Order of two Bloch levels at Γ in a square lattice with plane group p4gm

A particle in the infinite continuum has H = −∇² + V, with

V = −1.5 C₁
C₁ = sin 2x sin y − sin x sin 2y

Lengths are in units of a/2π and energies of (2πħ/a)²/2m, for a square of side a. Reciprocal vectors G = (h, j) have integer entries, and |G|² = h² + j².

At Bloch vector k = (0, 0), sector A is even under (x, y) → (x + π, −y + π), and odd under (−x + π, y + π). Sector B is odd under (−x + π, y + π) and (−y + π, −x + π). Bound their lowest levels, E_A and E_B, and Δ = E_B − E_A.

Bounds are rounded outwards (lower ones down, upper ones up). Percentages and bounds on Δ come from the printed numbers.

Term by term V ≥ −(1.5×2) = −3, and subdividing the cell proves V ≥ v = −2.31.

Sector A has symmetrized waves of kinetic energy 1, 2, 4, …, of which ten are needed.

function | kinetic energy t | mean square
f₁ = sin y | 1 | 1/2
f₂ = sin x cos y | 2 | 1/4
f₃ = sin 2x | 4 | 1/2
f₄ = cos 2x sin y | 5 | 1/4
f₅ = cos x sin 2y | 5 | 1/4
f₆ = sin 2x cos 2y | 8 | 1/4
f₇ = sin 3y | 9 | 1/2
f₈ = sin x cos 3y | 10 | 1/4
f₉ = cos 3x sin 2y | 13 | 1/4
f₁₀ = cos 2x sin 3y | 13 | 1/4

C₁f₁ = −(1/2) f₂ + (1/2) f₃ − (1/2) f₆ + (1/2) f₈
Vf₁ = 0.75 f₂ − 0.75 f₃ + 0.75 f₆ − 0.75 f₈
C₁f₂ = −(1/4) f₁ + (1/4) f₄ + (1/4) f₅ − (1/4) f₇ − (1/4) f₉ + (1/4) f₁₀
Vf₂ = 0.375 f₁ − 0.375 f₄ − 0.375 f₅ + 0.375 f₇ + 0.375 f₉ − 0.375 f₁₀

So f₁ has energy θ = 1, and squared couplings (after normalization) w₂ = 0.75²/2 = 0.28125, w₃ = 0.75² = 0.5625, w₆ = 0.75²/2 = 0.28125 and w₈ = 0.75²/2 = 0.28125. Orthogonal to f₁ and f₂, H ≥ t + v ≥ 4 − 2.31 = 1.69. So E = 0.31 is a lower bound if the Schur complement of H − E on f₁ and f₂ is nonnegative. Each other function lowers that by at most the product of its couplings over t + v − E, which leaves 1/2 × [[a, b], [b, c]], with
a = 0.69 − 0.5625/1.38 − 0.28125/5.38 − 0.28125/7.38 ≥ 0.192
c = 0.845 − 0.140625/2.38 − 0.140625/6.38 − 0.140625/10.38 ≥ 0.75
b = 0.375
As a > 0 and ac ≥ b², E_A ≥ 0.31. From above, f₁ + u f₂ has energy (1 + 0.75 u + u²)/(1 + 0.5 u²), and u = −0.61 gives E_A ≤ 0.78.

Sector B starts at t = 1, 5, 9, …, of which eight are needed.

function | t | mean square
g₁ = cos x + cos y | 1 | 1
g₂ = cos 2x cos y + cos x cos 2y | 5 | 1/2
g₃ = sin 3x sin y − sin x sin 3y | 10 | 1/2
g₄ = cos 3x cos 2y + cos 2x cos 3y | 13 | 1/2
g₅ = cos 4x cos y + cos x cos 4y | 17 | 1/2
g₆ = cos 5x + cos 5y | 25 | 1
g₇ = cos 4x cos 3y + cos 3x cos 4y | 25 | 1/2
g₈ = cos 5x cos 2y + cos 2x cos 5y | 29 | 1/2

C₁g₁ = (1/2) g₃
Vg₁ = −0.75 g₃
C₁g₃ = (1/4) g₁ − (1/2) g₂ + (1/4) g₄ + (1/4) g₅ − (1/4) g₆ − (1/4) g₇ + (1/4) g₈
Vg₃ = −0.375 g₁ + 0.75 g₂ − 0.375 g₄ − 0.375 g₅ + 0.375 g₆ + 0.375 g₇ − 0.375 g₈

Here θ = 1, and w₃ = 0.75²/2 = 0.28125. Keeping g₁ and g₃, with E = 0.9675 below 5 − 2.31:
a = 0.0325
c = 4.51625 − 0.28125/1.7225 − 0.0703125/9.7225 − 0.0703125/13.7225 − 0.2109375/21.7225 − 0.0703125/25.7225 ≥ 4.32817
b = −0.375
As a > 0 and ac ≥ b², E_B ≥ 0.9675. From above, g₁ + u g₃ has energy (1 − 0.75 u + 5 u²)/(1 + 0.5 u²), and u = 0.083 gives E_B ≤ 0.9689.

So far 0.1875 ≤ Δ ≤ 0.6589, which already puts A lower. Now let P project on a sector's n functions of least kinetic energy, listed above or not. Ritz's upper bound ignores the rest. Schur's lower bound keeps the couplings to them, but lowers V to −2.31 among them. Aronszajn's lowers W = V + 2.31 ≥ 0 to WP(PWP)⁻¹PW, and also bounds the second level, which Temple's inequality needs.

sector | n | Ritz (upper) | Schur | Aronszajn | Temple | (upper − best lower)/splitting | time
A | 1 | 1.00 | −0.55 | −0.40 | no bound | 327% | 3 ms
A | 3 | 0.63 | 0.49 | 0.51 | 0.10 | 28% | 3 ms
A | 7 | 0.577 | 0.530 | 0.532 | 0.330 | 11% | 4 ms
A | 17 | 0.53984 | 0.53964 | 0.53964 | 0.53688 | 0.047% | 4 ms
A | 40 | 0.53966264 | 0.53966260 | 0.53966260 | 0.53966167 | 9.3×10⁻⁶% | 6 ms
B | 1 | 1.000 | 0.958 | 0.958 | 0.833 | 9.8% | 3 ms
B | 3 | 1.000 | 0.957 | 0.959 | 0.926 | 9.6% | 4 ms
B | 7 | 0.968297 | 0.968207 | 0.968209 | 0.967781 | 0.021% | 3 ms
B | 16 | 0.96821557 | 0.96821553 | 0.96821553 | 0.96821517 | 9.3×10⁻⁶% | 3 ms

Hence 0.42855289 ≤ Δ ≤ 0.42855297, and A is lower. Among all the levels at this k (uncertified), E_A is shared by bands 3 and 4 and E_B is band 5.

First-order perturbation theory gives Δ = 0, missing the splitting. Second order gives 1 − 0.28125/1 − 0.5625/3 − 0.28125/7 − 0.28125/9 ≈ 0.45982 for A, which is provably too low, by about 19% of |Δ|. For B it gives 1 − 0.28125/9 ≈ 0.96875, which is provably too high, by about 0.12% of |Δ|.

Against E_B ≈ 0.96821554 (from a more precise calculation), at n = 7 the Ritz value, 0.96829691, is 0.00008137 too high and the Schur bound, 0.96820729, is 0.00000825 too low. The omitted part of the state has mean kinetic energy 26 and mean potential −0.1 (uncertified), where the bound assumes −2.31. Giving every omitted function the least of their kinetic energies, 25, makes the Schur bound 0.96820368, which multiplies its error by 1.4. Using the floor −3 instead makes the Schur bound 0.96820445, which multiplies its error by 1.3.